A one-dimensional complex A₆B with contact forces

The real line holds six bosons A of mass 1 and charge −1 and one particle B of mass 5 and charge 4. H = Σpᵢ²/2mᵢ + Σgᵢⱼδ(xᵢ − xⱼ) over 21 pairs (ħ = 1), with the charges' products g(AA) = 1 and g(AB) = −4. Is A₆B stable, and where is the bottom E of its spectrum?

Decimal bounds are rounded outwards (lower ones down, upper ones up). Percentages come from the printed bounds.

A pair of reduced mass μ has the cusp exp(−κ|x|), with κ = −μg: κ(AA) = −1 × 1/2 = −1/2 and κ(AB) = 4 × 5/6 = 10/3. So AB is bound at −½ × 10/3 × 4 = −20/3.

Hall–Post: the internal kinetic energy is the sum of the pairs' relative ones with weights (mᵢ + mⱼ)/11, and each weight divides that pair's energy. Dropping the AA repulsion leaves E ≥ −6 × (20/3)/(6/11) = −220/3 ≥ −73.3334.

Barta: E is at least the least Hψ/ψ of any positive ψ. The product ψ of the 21 cusps cancels every δ, and decays in each gap at the rate a = Σκ of the pairs spanning it. With vᵢ = −∂ᵢ ln ψ/mᵢ, the four orderings up to reflection have
ordering | a | v | Hψ/ψ = −Σ½mv² | probability
AAAAAAB | 5/6, 8/3, 11/2, 28/3, 85/6, 20 | −5/6, −11/6, −17/6, −23/6, −29/6, −35/6, 4 | −25/72 − 121/72 − 289/72 − 529/72 − 841/72 − 1225/72 − 40 = −985/12 | 0.0038
AAAAABA | 5/6, 8/3, 11/2, 28/3, 85/6, 5/6 | −5/6, −11/6, −17/6, −23/6, −29/6, 8/3, 5/6 | −25/72 − 121/72 − 289/72 − 529/72 − 841/72 − 160/9 − 25/72 = −1555/36 | 0.0921
AAAABAA | 5/6, 8/3, 11/2, 28/3, 8/3, 5/6 | −5/6, −11/6, −17/6, −23/6, 4/3, 11/6, 5/6 | −25/72 − 121/72 − 289/72 − 529/72 − 40/9 − 121/72 − 25/72 = −715/36 | 0.4891
AAABAAA | 5/6, 8/3, 11/2, 11/2, 8/3, 5/6 | −5/6, −11/6, −17/6, 0, 17/6, 11/6, 5/6 | −25/72 − 121/72 − 289/72 − 289/72 − 121/72 − 25/72 = −145/12 | 0.4150
The least value, in AAAAAAB, proves E ≥ −985/12 ≥ −82.0834. The probabilities go as 1/Πa, halved for AAABAAA with no separate mirror image, and averaging with their unrounded values gives E ≤ −2815/148 ≤ −19.0202.

The v need not be a gradient. Squaring ∂ᵢ + mᵢvᵢ proves E ≥ −max Σ½mv² whenever the separation speeds of two neighbours, before and after their exchange, add up to at least −2g: −2 for AA and 8 for AB. The optimum rounds to this, with v reversed and negated in mirror images.
ordering | v | Σ½mv²
AAAAAAB | 0, 0, −0.89, −1.89, −2.89, −3.89, 1.91 | 23.04445
AAAAABA | 0, −0.86, −1.86, −2.86, −3.86, 1.2, 3.4 | 23.0192
AAAABAA | −0.76, −1.76, −2.76, −3.76, 0.59, 3.53, 2.53 | 23.01635
AAABAAA | −1.65, −2.65, −3.65, 0, 3.65, 2.65, 1.65 | 23.0675
In AAAABAA, for instance, AA has 2 × (−1) = −2, AB has 4.35 + 3.65 = 8 with AAABAAA and BA has 2.94 + 5.06 = 8 with AAAAABA. Hence E ≥ −23.0675.

For an upper bound, let the rate in a gap depend freely on the two groups that it separates: a = 1.5 for A–A₅B, 16 for B–A₆, 3.8 for A₂–A₄B, 12.8 for AB–A₅, 6.6 for A₃–A₃B and 9.6 for A₂B–A₄.
ordering | probability | v | Σ½mv² | contacts Σga
AAAAAAB | 0.0136 | −1.5, −2.3, −2.8, −3, −3.2, −3.2, 3.2 | 48.03 | 1.5 + 3.8 + 6.6 + 9.6 + 12.8 − 64 = −29.7
AAAAABA | 0.1447 | −1.5, −2.3, −2.8, −3, −3.2, 2.26, 1.5 | 31.20 | 1.5 + 3.8 + 6.6 + 9.6 − 51.2 − 6 = −35.7
AAAABAA | 0.4873 | −1.5, −2.3, −2.8, −3, 1.16, 2.3, 1.5 | 19.32 | 1.5 + 3.8 + 6.6 − 38.4 − 15.2 + 1.5 = −40.2
AAABAAA | 0.3544 | −1.5, −2.3, −2.8, 0, 2.8, 2.3, 1.5 | 15.38 | 1.5 + 3.8 − 26.4 − 26.4 + 3.8 + 1.5 = −42.2
The unrounded entries give E ≤ −20.0811, and sums of 3, 8 and 24 such functions, which lack in–out correlation between identical particles, give −20.1237, −20.2047 and −20.2378 (0.99 s).

Against E ≤ −20.2378, relative gaps are 262% for Hall–Post, 306% for Barta and 14% for the unrounded v, whose bound is −23.0317 (10 ms). Dropping the AA repulsion lowers that to −41.112.

The same bound on the fragments gives thresholds of at least −21.3407 for A + A₅B, at least −19.0614 for A₂ + A₄B, at least −16.0000 for A₃ + A₃B, at least −11.9371 for A₂B + A₄, −20/3 for AB + A₅ and 0 for B + A₆. The upper bound is not below the value for A + A₅B, so stability is left open.